Bound states of a network with ten attractive vertices and four leads

The wires are AD, GH, IJ, IL, JK of length 1; AB, BM, KN of length 2; BC, CF, DE, DG, FH, HI, JM of length 3. Half-infinite leads start at C, D, F and G. A continuous ψ has the energy ∫ψ′² + Σαψ(vertex)², with α = −2 at A, B, D, E, F, J, K, L, M and N; α = 0 at C, G, H and I. Count the levels λ = −κ² below the continuum, and bound them.

Bounds on λ and κ are rounded outwards (lower ones down, upper ones up), and for the supersolution κ coth κℓ is rounded down and κ/sinh κℓ up. Percentages and factors come from the printed bounds, and are rounded up.

For given vertex values, named after the vertices, the least energy is approached with ψ linear on the wires and nearly constant on the leads:

−A²/2 − 2B²/3 + 2C²/3 − D²/3 − 5E²/3 − 4F²/3 + 4G²/3 + 5H²/3 + 7I²/3 + J²/3 − K²/2 − L² − 7M²/6 − 3N²/2 − AB − 2AD − 2BC/3 − BM − 2CF/3 − 2DE/3 − 2DG/3 − 2FH/3 − 2GH − 2HI/3 − 2IJ − 2IL − 2JK − 2JM/3 − KN
= −(5/3)(E + D/5)² − (L + I)² − (3/2)(N + K/3)² − (1/3)(K + 3J)² − (1/2)(A + B + 2D)² + (2/3)(C − B/2 − F/2)² + (26/15)(D + 15B/26 − 5G/26)² − (3/2)(F + B/9 + 2H/9)² + (33/26)(G + 5B/33 − 26H/33)² − (547/594)(B − 112H/547 + 297M/547)² + (1627/1641)(H − 547I/1627 − 168M/1627)² + (5241/1627)(I − 1627J/5241 − 56M/5241)² + (5281/1747)(J − 601M/5281)² − (4992/5281)M².

With eight negative squares, there are exactly eight negative levels.

Cutting every wire at its midpoint lowers all levels, and forcing ψ = 0 at a vertex's neighbours raises the lowest. Either way, each attractive vertex is left at the centre of a star, whose κ solves one equation.

vertex | cut star | pinned star
A, K | κ[tanh(κ/2) + tanh(κ)] = 2, κ ≤ 1.362 | κ[coth(κ) + coth(2κ)] = 2, κ ≥ 0.742
B | κ[2 tanh(κ) + tanh(3κ/2)] = 2, κ ≤ 0.879 | κ[2 coth(2κ) + coth(3κ)] = 2, κ ≥ 0.566
D | κ[1 + tanh(κ/2) + 2 tanh(3κ/2)] = 2, κ ≤ 0.693 | κ[1 + coth(κ) + 2 coth(3κ)] = 2, κ ≥ 0.221
E | κ[tanh(3κ/2)] = 2, κ ≤ 2.01 | κ[coth(3κ)] = 2, κ ≥ 1.99
F | κ[1 + 2 tanh(3κ/2)] = 2, κ ≤ 0.761 | κ[1 + 2 coth(3κ)] = 2, κ ≥ 0.648
J | κ[2 tanh(κ/2) + tanh(3κ/2)] = 2, κ ≤ 1.059 | unbound: Σ1/ℓ = 7/3 ≥ 2
L | κ[tanh(κ/2)] = 2, κ ≤ 2.4 | κ[coth(κ)] = 2, κ ≥ 1.91
M | κ[tanh(κ) + tanh(3κ/2)] = 2, κ ≤ 1.142 | κ[coth(2κ) + coth(3κ)] = 2, κ ≥ 0.977
N | κ[tanh(κ)] = 2, κ ≤ 2.066 | κ[coth(2κ)] = 2, κ ≥ 1.99

So −5.76 ≤ λ₁ ≤ −3.96.

For given vertex values, the least energy plus κ²∫ψ² is a quadratic form. Its matrix Q has the diagonal α + κ×(leads) + Σκ coth κℓ and the off-diagonals −κ/sinh κℓ. At κ = 2.01, (κ coth κℓ, κ/sinh κℓ) is (2.083, 0.549) for ℓ = 1; (2.011, 0.073) for ℓ = 2; (2.010, 0.010) for ℓ = 3. Rounded down and applied to (1, 1, 1, 1, 1, 1, 1, 1, 1, 1, 1, 7, 1, 20), Q gives

A: 2.094×1 − 0.073×1 − 0.549×1 = 1.472
B: 4.032×1 − 0.073×(1 + 1) − 0.010×1 = 3.876
C: 6.030×1 − 0.010×(1 + 1) = 6.01
D: 6.113×1 − 0.549×1 − 0.010×(1 + 1) = 5.544
E: 0.010×1 − 0.010×1 = 0
F: 4.030×1 − 0.010×(1 + 1) = 4.01
G: 6.103×1 − 0.010×1 − 0.549×1 = 5.544
H: 6.103×1 − 0.010×(1 + 1) − 0.549×1 = 5.534
I: 6.176×1 − 0.010×1 − 0.549×(1 + 7) = 1.774
J: 4.176×1 − 0.549×(1 + 1) − 0.010×1 = 3.068
K: 2.094×1 − 0.549×1 − 0.073×20 = 0.085
L: 0.083×7 − 0.549×1 = 0.032
M: 2.021×1 − 0.073×1 − 0.010×1 = 1.938
N: 0.011×20 − 0.073×1 = 0.147

Such a positive vector with no negative row (a supersolution) makes Q positive semidefinite, so λ₁ ≥ −4.0401. In general Q has one negative pivot for each level below −κ². Take the pivots from A to N.

At κ = 2.002 they are 2.08, 4.01, 6.01, 5.94, 0.0020, 4.01, 6.08, 6.03, 6.15, 4.11, 2.01, 0.026, 2.00, 0.00067, and at 2.001 the negative one is N's −0.00034, so −4.0081 ≤ λ₁ ≤ −4.0040.
At κ = 2 they are 2.08, 4.00, 6.00, 5.93, 8.0×10⁻⁶, 4.00, 6.07, 6.02, 6.15, 4.10, 2.00, 0.025, 2.00, −0.0013, and at 1.999 the negative ones are E's −0.00099 and N's −0.0023, so −4.0000 ≤ λ₂ ≤ −3.9960.
At κ = 1.975 they are 2.03, 3.93, 5.93, 5.82, −0.025, 3.93, 6.00, 5.95, 6.08, 4.03, 1.95, 0.00050, 1.95, −0.027, and at 1.974 the negative ones are E's −0.026, L's −0.00046 and N's −0.027, so −3.9007 ≤ λ₃ ≤ −3.8966.
At κ = 1.05 they are 0.425, 1.06, 3.15, 0.600, −0.960, 1.16, 3.43, 3.24, 3.74, 1.55, −0.027, −0.484, 0.190, 0.030, and at 1.049 the negative ones are E's −0.96, K's −0.029, L's −0.52 and N's −0.069, so −1.1025 ≤ λ₄ ≤ −1.1004.
At κ = 1.02 they are 0.380, 0.943, 3.06, 0.129, −1.05, 1.07, 3.30, 3.15, 3.67, 1.48, −0.103, −0.775, −0.192, 0.0045, and at 1.019 the negative ones are E's −1.1, K's −0.11, L's −0.78, M's −0.23 and N's −0.046, so −1.0404 ≤ λ₅ ≤ −1.0383.
At κ = 0.973 they are 0.311, 0.747, 2.92, −0.967, −1.01, 0.927, 3.26, 3.02, 3.57, 1.37, −0.228, −0.866, −0.011, 0.059, and at 0.972 the negative ones are D's −1.0, E's −1.0, K's −0.23, L's −0.87, M's −0.015 and N's −0.11, so −0.9468 ≤ λ₆ ≤ −0.9447.
At κ = 0.661 they are −0.096, 1.71, 2.01, 2.21, −1.33, 0.016, 2.47, 0.089, 2.58, 0.634, −1.46, −1.21, −1.33, −1.12, and at 0.66 the negative ones are A's −0.097, E's −1.3, H's −0.36, K's −1.4, L's −1.2, M's −0.85 and N's −1.1, so −0.4370 ≤ λ₇ ≤ −0.4356.
At κ = 0.431 they are −0.321, 0.349, 1.25, −2.48, −1.47, −0.602, 2.02, 1.72, 2.59, 0.260, −3.94, −1.34, 0.00089, −14.0, and at 0.43 the negative ones are A's −0.32, D's −2.5, E's −1.5, F's −0.61, K's −4.0, L's −1.3, M's −0.0089 and N's −0.046, so −0.18577 ≤ λ₈ ≤ −0.18490.

Against those upper bounds, κ² of the deepest cut stars overstates the binding energies by at most 44%, 6.9%, 3.7%, 69%, 79%, 39%, a factor of 2.6 and a factor of 4.2, and the supersolution, with κ set just above the numerical ground state's, overstates the first by at most 0.91%.